The one-dimensional exponential model of [Li–He]⁺

Four electrons on a continuous line repel by w(r) = exp(−r/3), in atomic units. Fixed nuclei of charges 3 and 2 at x = −2 and 2 attract each with v(x) = −3 exp(−|x + 2|/3) − 2 exp(−|x − 2|/3). E is the lowest singlet, and E′ the lowest triplet. Nuclear repulsion is not included.

Bounds, including those on v and orbital energies, are rounded outwards (lower ones down, upper ones up). Gaps come from the printed numbers.

Cutting the line at ±13 with Neumann conditions can only lower E, and v ≥ −0.091 outside. With one, two, three or four electrons out there, their repulsion dropped and the rest bounded as below, the energy is at least −6.600 − 0.091 = −6.691, −4.996 − 2 × 0.091 = −5.178, −2.846 − 3 × 0.091 = −3.119 or −4 × 0.091 = −0.364. So a lower bound for |x| < 13 holds on the whole line, up to −6.691.

At the nuclei, v(−2) = −3 − 2 exp(−4/3) = −3.527 and v(2) = −3 exp(−4/3) − 2 = −2.791. Inside the cuts, orbitals 1 to 5 have energies of at least −2.846, −2.375, −1.979, −1.540, −1.180. Dropping w gives E ≥ −2 × 2.846 − 2 × 2.375 = −10.442.

A preliminary trial state gives E ≤ −7.58. Bazley's inequality w ≥ P[P(w + c)⁻¹P]⁻¹P − c holds for any projection P and shift c > 0. If P keeps the orbital products with energy under the cutoff −7.58 + 6c, all others stay at or above −7.58, and a finite matrix gives the bound. Projected singly, the pairs in the orbitals (1,1,2,2), even or odd under exchange, would trade means for harmonic means:
pair | number | ⟨w⟩ | 1/⟨1/(w + 0.1)⟩ − 0.1
(1,1) even | 1 | 0.743 | 0.700
(1,2) odd | 3 | 0.453 − 0.050 ≈ 0.403 | 0.361
(1,2) even | 1 | 0.453 + 0.050 ≈ 0.503 | 0.421
(2,2) even | 1 | 0.634 | 0.531
First order is about −10.442 + 0.743 + 3 × 0.403 + 0.503 + 0.634 ≈ −7.353. The cutoff −6.98 keeps 132 singlets and gives −7.594. The best trial state's main configurations in the first eight orbitals have these uncertified weights.
orbitals | energy | in that matrix's lowest state | in the best trial state
(1,1,2,2) | −2 × 2.846 − 2 × 2.375 = −10.442 | 0.7207 | 0.7202
(1,1,2,3) | −2 × 2.846 − 2.375 − 1.979 = −10.046 | 0.1140 | 0.1131
(1,1,2,4) | −2 × 2.846 − 2.375 − 1.540 = −9.607 | 0.0727 | 0.0730
(1,2,2,3) | −2.846 − 2 × 2.375 − 1.979 = −9.575 | 0.0599 | 0.0593
(1,1,2,5) | −2 × 2.846 − 2.375 − 1.180 = −9.247 | 0.0095 | 0.0095
(1,2,2,4) | −2.846 − 2 × 2.375 − 1.540 = −9.136 | 0.0054 | 0.0057
(1,2,3,3) | −2.846 − 2.375 − 2 × 1.979 = −9.179 | 0.0043 | 0.0043
all others | – | 0.0135 | 0.0149

Rayleigh–Ritz with walls at ±13 gives upper bounds, and gaps are relative to w's effect, 2.85.
c | cutoff | Neumann states | lower | upper | gap | time
0.1 | −6.98 | 132 | −7.5940 | −7.5873 | 0.24% | 80 ms
0.3 | −5.78 | 427 | −7.5909 | −7.5878 | 0.11% | 0.19 s
0.5 | −4.58 | 1145 | −7.5898 | −7.5880 | 0.063% | 0.79 s
So −7.5898 ≤ E ≤ −7.5880. Removing electrons in turn (the least spin is lowest, by Lieb–Mattis) leaves [Li–He]²⁺ in [−6.59929, −6.59833], costing 0.98871 to 0.99147, then [Li–He]³⁺ in [−4.99515, −4.99513], costing 1.60318 to 1.60416, then [Li–He]⁴⁺ in [−2.84504, −2.84503], costing 2.15009 to 2.15012.

The same method encloses the other state.
state | bound without w (inside the cuts) | main orbitals and weight | lower | upper | minus E
lowest triplet | −10.046 | (1,1,2,3), 73% | −7.2622 | −7.2597 | [0.3258, 0.3301]

Moving the two nuclei gives:
distance | nuclear repulsion | that plus E | E′ − E
3 | 6w(3) = 2.2073 | [−5.9474, −5.9444] | [0.3802, 0.3858]
3.5 | 6w(3.5) = 1.8684 | [−5.9912, −5.9882] | [0.3545, 0.3602]
4 | 6w(4) = 1.58158 | [−6.0083, −6.0064] | [0.3258, 0.3301]
4.5 | 6w(4.5) = 1.3388 | [−6.0135, −6.0104] | [0.2989, 0.3058]
5.5 | 6w(5.5) = 0.9593 | [−6.0059, −6.0026] | [0.2689, 0.2763]
So along this path the total has a local minimum between 4 and 5.5.